Weighted clusters for the spin-1/2 J–Q model on the bilayer honeycomb lattice, J = (1, 0.6), Q = 2

Spins 1/2 sit on the infinite bilayer honeycomb lattice. Its 2D cell has four sites (A1 to A4), and A2(−1,0) is A2 shifted by (−1,0) cells. Each cell's eight bonds form two symmetry classes:
class 1, J₁ = 1: A1–A2, A1–A2(−1,0), A1–A2(0,−1), A3–A4, A3–A4(1,0), A3–A4(0,1) (in a layer, making separate nets)
class 2, J₂ = 0.6: A1–A4, A2–A3 (rungs, making dimers)
H = Σ J Sᵢ·Sⱼ − Q Σ R counts each bond once, with Q = 2 and ħ = 1. Each cell has a term R on the rings A1–A2(−1,0)–A3(−1,0)–A4, A1–A2(0,−1)–A3(0,−1)–A4 and A1–A2–A3–A4. On a ring 1–2–3–4, R = Π₁₂Π₃₄ + Π₁₄Π₂₃, with the singlet projector Πᵢⱼ = 1/4 − Sᵢ·Sⱼ. Bound the ground-state energy per site, e.

Bounds are rounded outwards (lower ones down, upper ones up). Gaps and percentages come from the printed numbers.

Let c₁, c₂ be the means of ⟨S·S⟩ over each class and r that of ⟨R⟩ over the rings. Then e = 1.5 c₁ + 0.3 c₂ − 1.5 r. One bond has S·S = −3/4, 1/4 at total spin 0, 1, with levels −0.75, 0.25 in class 1; −0.45, 0.15 in class 2. R lies between 0 and 3/2. Term by term, e ≥ −(3/2) × 0.75 − (1/2) × 0.45 − (3/4) × 3 = −3.6000.

Any state bounds e from above. These repeat a unit along the given cell vectors, perhaps with commuting or disjoint gates on top, so that interval arithmetic can evaluate them on the infinite lattice.
optimized unit | repeated by | e ≤
four unentangled spins | (1,0) (0,1) | −1.2 + 10⁻⁶
one 12-site cluster | (1,1) (1,−2) | −2.2279
one 12-site cluster joined by three 4-site gates | (1,1) (1,−2) | −2.2848

For Anderson's cluster bound, spread one cell's total couplings, 6 for c₁, 1.2 for c₂ and −6 for r, over the matching terms in a cluster, to make an operator W. Averaged over its symmetry copies, ⟨W⟩ = 4e in the ground state, so e ≥ λ/4 for its lowest eigenvalue λ. The weights can be tuned, and other terms added with weights that cancel over equivalent places, since neither changes that average. These are six of 34 clusters tried with tuned weights, each the best trade-off of bound and simplicity in its size range, except V, picked as a weaker contrast:
I, A1 with its four neighbours and one further site: A1, A2, A4, A2(−1,0), A2(0,−1), A3
II, a class-2 bond with its six neighbours: A1, A4, A2, A3, A2(−1,0), A2(0,−1), A3(−1,0), A3(0,−1)
III, a square with six of its eight neighbours: A1, A2, A3, A4, A1(1,0), A1(0,1), A4(1,0), A4(0,1), A2(−1,0), A2(0,−1)
IV, a square with its eight neighbours: A1, A2, A3, A4, A1(1,0), A1(0,1), A2(−1,0), A2(0,−1), A3(−1,0), A3(0,−1), A4(1,0), A4(0,1)
V, a class-1 hexagon with six of its twelve neighbours: A1, A2, A1(1,0), A2(1,−1), A1(1,−1), A2(0,−1), A3, A4, A3(0,−1), A4(1,0), A3(1,−1), A4(1,−1)
VI, a class-1 bond with its six neighbours and eight further sites: A1, A2, A3, A4, A1(1,0), A1(0,1), A2(−1,0), A2(0,−1), A3(−1,0), A3(0,−1), A4(1,0), A4(0,1), A1(−1,0), A1(0,−1), A2(1,0), A2(0,1)

The table has certified lower bounds on e, with the number of free weights in brackets. The gap is from a row's best bound to the best trial state's energy, relative to 2.0973, that state's depth below the infinite-temperature energy −0.1875.
cluster | sites | bonds by class | equal weights | tuned weights | added pair terms | added four-site terms | gap | seconds
I | 6 | 4+2 | −2.8224 | −2.3538 (3) | −2.3217 (6) | −2.3217 (11) | 1.8% | 0.1
II | 8 | 6+4 | −2.4325 | −2.3217 (1) | none free | none free | 1.8% | 0.4
III | 10 | 8+4 | −2.3825 | −2.3096 (7) | −2.2985 (19) | −2.2984 (177) | 0.65% | 1
IV | 12 | 10+6 | −2.4131 | −2.2997 (3) | −2.2984 (6) | −2.2984 (44) | 0.65% | 2
V | 12 | 12+6 | −2.4320 | none free | none free | none free | 7.0% | 0.1
VI | 16 | 14+6 | −2.3518 | −2.2976 (6) | −2.2929 (23) | not run | 0.39% | 31
On VI, tuned weights close 81% of the gap from −2.3518 and added pair terms 7.0%. The 10 sites of III beat the 12 of V by 0.1336.

Number the sites of IV from 1 to 12. Each row's terms share its weight evenly.
for | terms | equal weight | mean in a ground state of that W | tuned weight
c₁ | 1–2, 3–4 | 1.2 | −0.106 | 5
c₁ | 1–7, 1–8, 2–5, 2–6, 3–11, 3–12, 4–9, 4–10 | 4.8 | −0.241 | 1
c₂ | 1–4, 2–3 | 0.4 | −0.605 | 8
c₂ | 5–11, 6–12, 7–9, 8–10 | 0.8 | −0.683 | −6.8
r | 1–2–3–4 | −1.2 | 1.040 | 0
r | 1–7–9–4, 1–8–10–4, 5–2–3–11, 6–2–3–12 | −4.8 | 1.319 | −6
Equal weights let r be 1.040 on 1–2–3–4 but 1.319 on the equivalent 1–7–9–4. Tuning gives these two terms the weights 0 and −1.5, and both means become 1.250 in a mixture of the tuned W's lowest states. For total Sᶻ = 0, 1, 2, 3, 4, W's lowest levels are −9.1986, −9.1325, −9.0549, −8.7876, −8.5290, and no other sector goes below the least of them. With these rounded weights, interval Cholesky factorization proves W ≥ −9.1986, so e ≥ −2.2997.

That optimum still tells apart operators that the lattice makes equivalent. Added terms equalize the set below, the best of up to four tried, using one of the three further free weights.
added terms | mean beforehand | weight
S·S on 1–5, 1–6, 2–7, 2–8, 3–9, 3–10, 4–11, 4–12 | 0.056 | −0.36
S·S on 5–6, 7–8, 9–10, 11–12 | 0.083 | 0.36
The six earlier weights are now 2.05, 3.95, 5.85, −4.65, −1.97, −4.03. With this rounding, W ≥ −9.1936, so e ≥ −2.2984, a gain of 0.0013.

The best lower bound is the table's entry for VI with added pair terms, whose certificate isn't printed. So −2.2929 ≤ e ≤ −2.2848, which is 1.0848 to 1.0929 below the unentangled state's −1.2. Diagonalizing 20 sites with periods (2,−3) (1,1) gives an uncertified −2.2907.
uncertified mean | optimum of cluster VI | best trial state | difference × coefficient in e
c₁ | −0.1374 | −0.1239 | 0.0203
c₂ | −0.6838 | −0.6928 | −0.0027
r | 1.2544 | 1.2608 | −0.0096
The last column adds up to 0.0080, which differs from cluster VI's gap of 0.0081 owing to rounding.

Retuning cluster IV, without added terms, at other values of Q gives these bounds, beside its uncertified means:
Q | e ≥ | c₁ | c₂ | r
0.5 | −0.9805 | −0.32 | −0.45 | 0.98
1 | −1.3868 | −0.23 | −0.59 | 1.16
1.5 | −1.8353 | −0.18 | −0.65 | 1.22
2.5 | −2.7708 | −0.13 | −0.69 | 1.26
3 | −3.2455 | −0.12 | −0.70 | 1.27
4 | −4.1999 | −0.11 | −0.71 | 1.28
Used as a trial state at another Q, the original ground state has energy e + (−0.75 r)(Q − 2), which can't be below that row's bound. Since e ≤ −2.2848, Q = 4 gives r ≤ (−4.1999 + 2.2848)/(−1.5) ≤ 1.277 and Q = 1.5 gives r ≥ (−1.8353 + 2.2848)/0.375 ≥ 1.198.